Adsorbed layer on the centred rectangular lattice, with V₁, V₃ and V₄

The infinite centred rectangular lattice consists of the integer points (x, y) with x + y even, with metric R² = x² + 2y². Each site has an occupation n = 0 or 1, and H = Σ V nᵢnⱼ, counting each pair once, with couplings labelled by symmetry class. The particles model adatoms on the long-bridge sites of a bcc(110) face, ignoring any lower symmetry of the substrate.

class | R² | example | pairs per site
1 | 3 | (0,0) to (1,1) | 2
3 | 8 | (0,0) to (0,2) | 1
4 | 11 | (0,0) to (3,1) | 2

Bound the least energy per site E₀ at each coverage θ from 0 to 1/2, for (V₁, V₃, V₄) = (20, −7, −3), (20, −6, −7), (12, 4, −3) and (12, 7, −9).

With spatial averages θ = ⟨n⟩ and P = ⟨nᵢnⱼ⟩, the energy per site is E = 2V₁P₁ + V₃P₃ + 2V₄P₄. An inequality that holds in every state of a small cluster can be averaged over all the cluster's symmetry images. That makes it a linear constraint on these moments in any configuration, periodic or not. Below, a, b, c, … are the values on a cluster's sites, in order, and brackets give the classes of their pairs. Coexisting domains of two structures attain the chord between their points (θ, E). Kanamori's method proves a chord to be E₀ by writing E minus the chord as a sum of nonnegative terms.

For (20, −7, −3), E = 40P₁ − 7P₃ − 6P₄. A search of periodic cells suggests these structures, with moments (θ, P₁, P₃, P₄):
I: the empty lattice; (0, 0, 0, 0); E = 0
II: particles only where x ≡ 0 mod 3 (3-site cell); (1/3, 0, 1/3, 1/3); E = −13/3
III: particles only where x ≡ 0 mod 2 (2-site cell); (1/2, 0, 1/2, 0); E = −7/2

On the pair a (0,0), b (0,2) [in class 3], L₁ = ⟨b(1−a)⟩ = θ − P₃ ≥ 0.
On (0,0), (3,1) [in class 4], L₂ = ⟨b(1−a)⟩ = θ − P₄ ≥ 0.
Chord I–II is exact, as E + 13θ = 7L₁ + 6L₂ + 40P₁ ≥ 0.
On the parallelogram a (2,0), b (−1,1), c (0,0), d (1,1) [bc, cd, da in class 1; ab in 4], one of a = b, b ≠ c, c ≠ d, d ≠ a must fail. Their failure rates obey (2θ − 2P₄) + 3(1 − 2θ + 2P₁) ≥ 1, or L₃ = 1 − 2θ + 3P₁ − P₄ ≥ 0.
Chord II–III is exact, as E − (5θ − 6) = 7L₁ + 6L₃ + 22P₁ ≥ 0.

So at chemical potential μ the ground state has θ = 1/3 for −13 < μ < 5. A linear program at fixed θ also bounds E₀, starting from the range that the one-site moment leaves each term alone (Fréchet's inequalities). The table gives its bound at the θ of II and III as larger clusters are admitted, and the worst gap there, relative to the 41/4 by which III beats a random arrangement with the same θ, which has E = 27/4.

θ | 1/3 | 1/2 | gap
each term alone (Fréchet) | −13/3 | −13/2 | 29%
plus L on ≤ 4 sites | −13/3 | −7/2 | 0

For (20, −6, −7), E = 40P₁ − 6P₃ − 14P₄. The candidates are:
I: θ = 0, E = 0
II: θ = 1/3, E = −20/3
IV: vacancies only where x ≡ 0 mod 3 (3-site cell); (2/3, 1/3, 2/3, 2/3); E = 0

Chord I–II is exact, as E + 20θ = 6L₁ + 14L₂ + 40P₁ ≥ 0.
Chord II–IV is exact, as E − (20θ − 40/3) = 6L₁ + (2/3)L₂ + (40/3)L₃ ≥ 0.
So θ = 1/3 for −20 < μ < 20.

For (12, 4, −3), E = 24P₁ + 4P₃ − 6P₄. The candidates are:
I: θ = 0, E = 0
V: particles only where 3x − y ≡ 0 mod 8 (4-site cell); (1/4, 0, 0, 1/8); E = −3/4
II: θ = 1/3, E = −2/3
VI: particles only where 3x − y ≡ 0, 2 mod 8 (4-site cell); (1/2, 1/8, 1/4, 3/8); E = 7/4

On (0,0), (3,1), (0,2) [ac in 3; ab, bc in 4], the integer N = a−b+c has ⟨N⟩ = θ and ⟨N²⟩ = 3θ + 2P₃ − 4P₄, so N(N−1) ≥ 0 gives L₄ = θ + P₃ − 2P₄ ≥ 0.
Chord I–V is exact, as E + 3θ = 3L₄ + 24P₁ + P₃ ≥ 0.
On a (1,−1), b (−2,0), c (0,0), d (2,0), e (1,1), add these lines, whose means follow the arrows:
  b − (a + c + d + e) → −3θ
  2(ac + ce) + ad + de → 6P₁
  2ae → 2P₃
  −(ab + be) → −2P₄
  cd − bc → 0, in a further class 2, with R² = 4
Over 2⁵ states the least sum is −1, so L₅ = 1 − 3θ + 6P₁ + 2P₃ − 2P₄ ≥ 0.
Chord V–II is exact, as E − (θ − 1) = 2L₄ + L₅ + 18P₁ ≥ 0.
On a (0,0), b (2,0), c (−1,1), d (1,1), e (0,2), add:
  −(a + d + e) → −3θ
  ac + ad + bd + ce + de → 5P₁
  ae → P₃
  −bc → −P₄
Over 2⁵ states the least sum is −1, so L₆ = 1 − 3θ + 5P₁ + P₃ − P₄ ≥ 0.
Chord II–VI is exact, as E − ((29/2)θ − 11/2) = (7/4)L₃ + (1/4)L₄ + (15/4)L₆ ≥ 0.
So θ = 1/4 for −3 < μ < 1 and θ = 1/3 for 1 < μ < 29/2. At θ = 1/2 the linear program's bound, with Fréchet's inequalities always kept, drops from 7/4 to 7/5 without L₃ and 1 without L₆. No other single L matters there.

For (12, 7, −9), E = 24P₁ + 7P₃ − 18P₄. The candidates are:
I: θ = 0, E = 0
II: θ = 1/3, E = −11/3
VI: θ = 1/2, E = −2

Chord I–II is exact, as E + 11θ = 4L₂ + 7L₄ + 24P₁ ≥ 0.
Chord II–VI is exact, as E − (10θ − 7) = 6L₃ + 5L₄ + L₅ ≥ 0.
So θ = 1/3 for −11 < μ < 10. At θ = 1/2 the linear program's bound drops from −2 to −31/10 without L₃ and −13/4 without L₄. No other single L matters there.

The searches whose results were kept took 0.05 s, with candidate clusters and inequalities already listed.